A lower bound on the ¹P° energy of Hf⁶⁴⁺, starting from three moments of the distance between electrons

In Hf⁶⁴⁺, N = 8 electrons move around a fixed nucleus of charge Z = 72. In atomic units their nonrelativistic Hamiltonian is H = Σ h_i + Σ 1/r_ij, with h = −½∇² − Z/r and the second sum over the 28 pairs. We bound E, the lowest energy with total spin S = 0, orbital angular momentum L = 1 and odd parity, in the continuum and not just in a basis set. H conserves those and the z components of S and L, so we fix them all. States and levels of H always mean those of this sector. Working is shown rounded, but the final bounds have been verified in interval arithmetic from the exact integrals. Bounds on E are rounded outwards, and the windows between them come from the printed numbers. Some other working uses unrounded values, so its last digits may not match, and a number printed as zero may only be small.

Shells and pairs
The levels of h are −Z²/2n², which is −2592 for the K shell (1s) and −648 for the L shell (2s and 2p). Call everything orthogonal to them external, or X. There h ≥ −Z²/18 = −288.0. The lowest occupation of the shells is K²L⁶, with a one-electron energy of −(7/4)Z² = −9072. Its only ¹P° term comes from the configuration 1s² 2s 2p⁵.

The mean of any function of r₁₂ in a pair state is a combination of the direct and exchange radial integrals F^k and G^k of its k-th Legendre component. For Z = 1 these are:
integral | r₁₂ | 1/r₁₂ | 1/r₁₂²
F⁰(1s,1s) | 35/16 | 5/8 | 2/3
F⁰(1s,2s) | 1007/162 | 17/81 | 0.09007
G⁰(1s,2s) | −896/19683 | 16/729 | 512/10935
F⁰(1s,2p) | 2549/486 | 59/243 | 0.08833
G¹(1s,2p) | −896/2187 | 112/2187 | 256/3645
F⁰(2s,2s) | 2167/256 | 77/512 | 4/105
F⁰(2s,2p) | 2001/256 | 83/512 | 17/420
G¹(2s,2p) | −837/256 | 45/512 | 3/56
F⁰(2p,2p) | 1815/256 | 93/512 | 11/210
F²(2p,2p) | −165/256 | 45/512 | 2/21

They scale as 1/Z, Z and Z². Here are the pair states at Z = 72, with the mean number of pairs that the ¹P° term has in each.
pair | number | integrals | ⟨r₁₂⟩ | ⟨1/r₁₂⟩ | ⟨1/r₁₂²⟩
1s² ¹S | 1 | F⁰ | 0.03038 | 45.00 | 3456
1s2s ¹S | 1/2 | F⁰ + G⁰ | 0.08570 | 16.69 | 709.6
1s2s ³S | 3/2 | F⁰ − G⁰ | 0.08697 | 13.53 | 224.2
1s2p ¹P° | 5/2 | F⁰ + (1/3)G¹ | 0.07095 | 18.71 | 579.3
1s2p ³P° | 15/2 | F⁰ − (1/3)G¹ | 0.07474 | 16.25 | 336.5
2s² ¹S | 0 | F⁰ | 0.1176 | 10.83 | 197.5
2s2p ¹P° | 2 | F⁰ + (1/3)G¹ | 0.09342 | 13.78 | 302.4
2s2p ³P° | 3 | F⁰ − (1/3)G¹ | 0.1237 | 9.562 | 117.3
2p² ¹S | 2/3 | F⁰ + (2/5)F² | 0.09489 | 15.61 | 469.0
2p² ³P | 6 | F⁰ − (1/5)F² | 0.1003 | 11.81 | 172.8
2p² ¹D | 10/3 | F⁰ + (1/25)F² | 0.09811 | 13.33 | 291.3
The pairs 2s² ¹S and 2p² ¹S have the same symmetry. The element between them, −G¹(2s,2p)/√3, is 0.02622 for r₁₂ and −3.654 for 1/r₁₂.

The upper bound
Summed over the pairs, the repulsion is 45.00 + (1/2)·16.69 + (3/2)·13.53 + (5/2)·18.71 + (15/2)·16.25 + 2·13.78 + 3·9.562 + (2/3)·15.61 + 6·11.81 + (10/3)·13.33 = 424.3, so the hydrogenic state has the energy −8647.7. With Z − q in place of Z in its orbitals, it has −(7/4)(Z² − q²) + 5.893(Z − q). That is least at q = 1.68, and gives E ≤ −8652.6. Hydrogenic orbitals with the separate charges 71.6 for 1s, 69.9 for 2s and 68.7 for 2p, made orthogonal in order of n, give E ≤ −8655.6.

A first lower bound
Bazley's inequality says that 1/r₁₂ ≥ Π(Π r₁₂ Π)⁻¹Π for any projector Π on pair states. For each pair we may choose Π according to where the other electrons are, since that commutes with everything that acts on the pair. Take Π to project on the KK, KL or LL pair states, whichever makes the number of K electrons 2. The resulting Hamiltonian conserves the occupation of the shells. With two K electrons, each pair within the K and L shells keeps a repulsion of 1/⟨r₁₂⟩. The exception is 2s² ¹S with 2p² ¹S, whose 2 × 2 matrix has to be inverted. That gives them 9.064 and 11.23, with −2.504 between them. All other pairs keep nothing.

In K²L⁶ the repulsion kept is 32.91 + (1/2)·11.67 + (3/2)·11.50 + (5/2)·14.09 + (15/2)·13.38 + 2·10.70 + 3·8.084 + (2/3)·11.23 + 6·9.974 + (10/3)·10.19 = 338.5, which gives an energy of −8733.5. In K²L⁵X, the K and L electrons must have spin 1/2. Of such terms, 1s² 2s² 2p³ ²D° keeps the least repulsion, 32.91 + 11.67 + 3·11.50 + (3/2)·14.09 + (9/2)·13.38 + 9.064 + (3/2)·10.70 + (9/2)·8.084 + (3/2)·9.974 + (3/2)·10.19 = 252.2. In the same way, each other occupation that occurs in the sector has a floor under its energy.
occupation | one-electron energy ≥ | lowest term | repulsion kept | floor
K²L⁵X | −8712.0 | 1s² 2s² 2p³ ²D° | 252.2 | −8459.8
K²L⁴X² | −8352.0 | 1s² 2s² 2p² with 1s² 2p⁴ ³P | 187.2 | −8164.8
KL⁷ | −7128.0 | – | 0 | −7128.0
KL⁶X | −6768.0 | – | 0 | −6768.0
KL⁵X² | −6408.0 | – | 0 | −6408.0
L⁷X | −4824.0 | – | 0 | −4824.0
L⁶X² | −4464.0 | – | 0 | −4464.0
Of the remaining occupations that symmetry doesn't rule out, K²L³X³ has the lowest floor, −7859.6.
Every floor is higher, so E ≥ −8733.5.

Spending the spare energy
The other occupations have energy to spare, and we can trade it for more repulsion in the lowest one. Write V = 1/r₁₂, W = Π(Π r₁₂ Π)⁻¹Π and Q = 1 − Π. Bazley's inequality loses Δ = ΠVΠ − W. For any operator Y, expanding (1 − r₁₂Y)†V(1 − r₁₂Y) ≥ 0 gives V ≥ Y + Y† − Y†r₁₂Y. With Y = (1 − τ)W + τVΠ, that is V ≥ ΠVΠ − (1 − τ)²Δ + τ(QVΠ + ΠVQ). The last term takes the pair out of Π, and we remove it by completing a square with any κ > 0:
V ≥ ΠVΠ − (1 − τ)²Δ − τ²σ²/κ − κQ, where σ² = ΠV²Π − (ΠVΠ)².
The best τ is Δκ/(Δκ + σ²), which recovers τΔ. In return, a pair that is outside Π now attracts with strength κ. We use this only where the other electrons' shells are those of K²L⁶ less a pair in Π, with its own κ and τ for KK, KL and LL pairs, and keep Bazley's inequality elsewhere.

For example, 1s2p ³P° has Δ = 16.25 − 1/0.07474 = 2.87 and σ² = 336.5 − 16.25² = 72.4. For small κ a class of pairs recovers about κΔ²/σ². Q can be divided as well. Let a pair with both electrons external pay κ′ in place of κ. If σ′² is the share of σ² that comes from such states, then σ²/κ becomes (σ² − σ′²)/κ + σ′²/κ′. Finding σ′² takes further exact integrals, beyond the three moments. Summed over the pairs:
pairs | Δ | σ² | σ′² | Δ²/σ²
KK | 12.1 | 1431 | 993 | 0.10
KL | 38.6 | 1393 | 517 | 1.1
LL | 35.0 | 1022 | 605 | 1.2

Each other occupation pays for every pair whose removal leaves the same shells as removing a pair from K²L⁶. Its spare energy, the height of its floor above −8733.5, has to cover both that payment and the gain in the bound.
occupation | spare energy | payment
K²L⁵X | 273.6 | 2κ_KL + 5κ_LL
K²L⁴X² | 568.6 | κ′_LL
KL⁷ | 1605 | 7κ_KK + 21κ_KL
KL⁶X | 1965 | κ_KK + 6κ_KL
KL⁵X² | 2325 | κ′_KL
L⁷X | 3909 | 7κ_KK
L⁶X² | 4269 | κ′_KK

The occupation with the least to spare for each payment is K²L⁵X. A unit of its spare energy buys at first 1.1/2 = 0.54 from KL pairs or 1.2/5 = 0.24 from LL pairs, if κ′ = κ. It pays nothing for KK pairs, so only the other occupations limit κ_KK. We optimize the prices in several forms, to two digits, and note which occupation has the least left over.
form | κ_KK | κ_KL | κ_LL | κ′_KK | κ′_KL | κ′_LL | least left over | gain
all equal | 33 | 33 | 33 | 33 | 33 | 33 | K²L⁵X | 39.7
only KK pairs | 220 | 0 | 0 | 220 | 0 | 0 | KL⁷ | 7.9
only KK and KL pairs | 48 | 59 | 0 | 48 | 59 | 0 | KL⁷ | 27.5
only KK and LL pairs | 220 | 0 | 48 | 220 | 0 | 48 | K²L⁵X | 29.6
κ′ = κ in each class | 93 | 43 | 28 | 93 | 43 | 28 | K²L⁵X | 43.5
all free | 89 | 44 | 25 | 4200 | 2200 | 510 | KL⁷ | 57.1

The proof
KK pairs: σ²/κ is 438/89 + 993/4200 = 5.16, so take τ = 0.70 ≈ 12.1/(12.1 + 5.16). The loss is 0.30²·12.1 + 0.70²·5.16 = 3.61.
KL pairs: σ²/κ is 876/44 + 517/2200 = 20.1, so take τ = 0.66 ≈ 38.6/(38.6 + 20.1). The loss is 0.34²·38.6 + 0.66²·20.1 = 13.2.
LL pairs: σ²/κ is 417/25 + 605/510 = 17.9, so take τ = 0.66 ≈ 35.0/(35.0 + 17.9). The loss is 0.34²·35.0 + 0.66²·17.9 = 11.8.
So K²L⁶ keeps a repulsion of 424.3 − 28.7 = 395.6, for an energy of −8676.4. After paying, the lowest other floors are −7128.0 − 7·89 − 21·44 = −8675.0 for KL⁷, −8164.8 − 510 = −8674.8 for K²L⁴X² and −8459.8 − 2·44 − 5·25 = −8672.8 for K²L⁵X.

Result
−8676.4 ≤ E ≤ −8655.6. The window of 20.8 is 4.9% of the hydrogenic state's repulsion, where Bazley's inequality alone left 77.9.